Glauber dynamics of the Ising model with mixed couplings in a field on the breathing kagome lattice

Every site of the breathing kagome lattice (each site has 2 up-triangle bonds and 2 down-triangle bonds) has a spin + or −. A configuration's weight has a factor 3 per up-triangle bond with equal spins, 3/4 per down-triangle bond with equal spins and 2 per +. At rate 1 each site is redrawn given the rest. Bound the generator's least nonzero decay rate Δ, for all large periodic systems whose sides are multiples of 6 cells.

All bounds and ranges are rounded outwards (lower limits down, upper ones up). The percentage width comes from the printed bounds.

Dobrushin's bound. A one-site difference between two coupled copies heals at rate 1. It spreads to a neighbour no faster than its influence, the total variation by which it changes that neighbour's law. So Δ ≥ 1 − Σ influence. Throughout, outside neighbours are treated as independent, even if shared or adjacent, which only adds cases. A site's law, as one neighbour (the partner) changes, with one row for each value of its odds:
other neighbours | odds +:− without the partner | P(+) if the partner is +, − | influence
up-triangle bond:
up-triangle +, down-triangle ++ | 27:8 | 81/89, 9/17 | 576/1513
up-triangle +, down-triangle +− | 6:1 | 18/19, 2/3 | 16/57
up-triangle +, down-triangle −− | 32:3 | 32/33, 32/41 | 256/1353
up-triangle −, down-triangle ++ | 3:8 | 9/17, 1/9 | 64/153
up-triangle −, down-triangle +− | 2:3 | 2/3, 2/11 | 16/33
up-triangle −, down-triangle −− | 32:27 | 32/41, 32/113 | 2304/4633
down-triangle bond:
up-triangle ++, down-triangle + | 27:2 | 81/89, 18/19 | 63/1691
up-triangle ++, down-triangle − | 24:1 | 18/19, 32/33 | 14/627
up-triangle +−, down-triangle + | 3:2 | 9/17, 2/3 | 7/51
up-triangle +−, down-triangle − | 8:3 | 2/3, 32/41 | 14/123
up-triangle −−, down-triangle + | 1:6 | 1/9, 2/11 | 7/99
up-triangle −−, down-triangle − | 8:27 | 2/11, 32/113 | 126/1243
With the largest influences rounded up, 1 − (2·0.4974 + 2·7/51) is about −0.27, so it fails.

Pairs. Minus the generator is a sum H of projectors hₓ = 1 − (conditional average over site x), which commute unless adjacent, so H² ≥ H + Σ{h,h′} over bonds. Also {h,h′} ≥ −c(h + h′), with c the two sites' maximal correlation given the rest. The largest distinct values:
bond | their odds without each other | joint weights | c²
up-triangle | 32:27, 32:27 | [[1024,288], [288,729]] | 663552²/(1312·1017·1312·1017) = 0.24731
down-triangle | 3:2, 3:2 | [[9,8], [8,4]] | 28²/(17·12·17·12) = 49/2601
So the largest c on each bond equals the largest influence, and this gains nothing on Dobrushin.

Clusters. A semidefinite program shares the products in H² among the bonds and the connected sets of k sites, so that each set's Σb{h,h′} + Σah is ≥ 0 for every boundary. Then Δ ≥ 1 − Σa, summed over the sets that contain a site.
k | shapes | boundary cases | Δ ≥ (each a constant) | Δ ≥ (each a depends on the neighbours) | unknowns in the latter | seconds
2 | 2 | 42 | fails (≈ −0.27) | fails (≈ −0.027) | 24 | 0.02
3 | 3 | 206 | 0.0657 | 0.136 | 87 | 0.3
4 | 4 | 786 | 0.0741 | 0.141 | 168 | 7
Without the positive products of non-neighbours, k = 4 gives 0.137.

Upper bound. Δ ≤ ⟨H²⟩/⟨H⟩ for any test function. Take Σεₓuₓ, with u = 1, −1 on +, − and ε having phases in multiples of π/3 whose differences have mean cosine 1 on up-triangle bonds and −1/2 on down-triangle bonds (averaging over the pattern's symmetric images gives every such bond that mean). With dₓ = hₓuₓ, the ratio is 1 + 2Σ_bonds Re(ε*ε′)⟨dd′⟩/Σ_sites |ε|²⟨d²⟩. Each average lies between its extremes over all boundary conditions of a surrounding patch:
patch | ⟨d²⟩ | ⟨dd′⟩ up-triangle | ⟨dd′⟩ down-triangle | Δ ≤
7 sites (0.02 s) | 0.219 to 0.453 | −0.179 to −0.063 | 0.0092 to 0.0278 | 0.702
10 sites (0.02 s) | 0.24 to 0.449 | −0.177 to −0.072 | 0.0097 to 0.0275 | 0.658
14 sites (0.04 s) | 0.333 to 0.44 | −0.174 to −0.099 | 0.0115 to 0.0268 | 0.524
20 sites (0.8 s) | 0.36 to 0.433 | −0.168 to −0.133 | 0.0178 to 0.0253 | 0.345
Per cell, the last is 1 + (−6·0.133 − 3·0.0178)/(3·0.433). So 0.141 ≤ Δ ≤ 0.345, a width of 59% of the upper bound.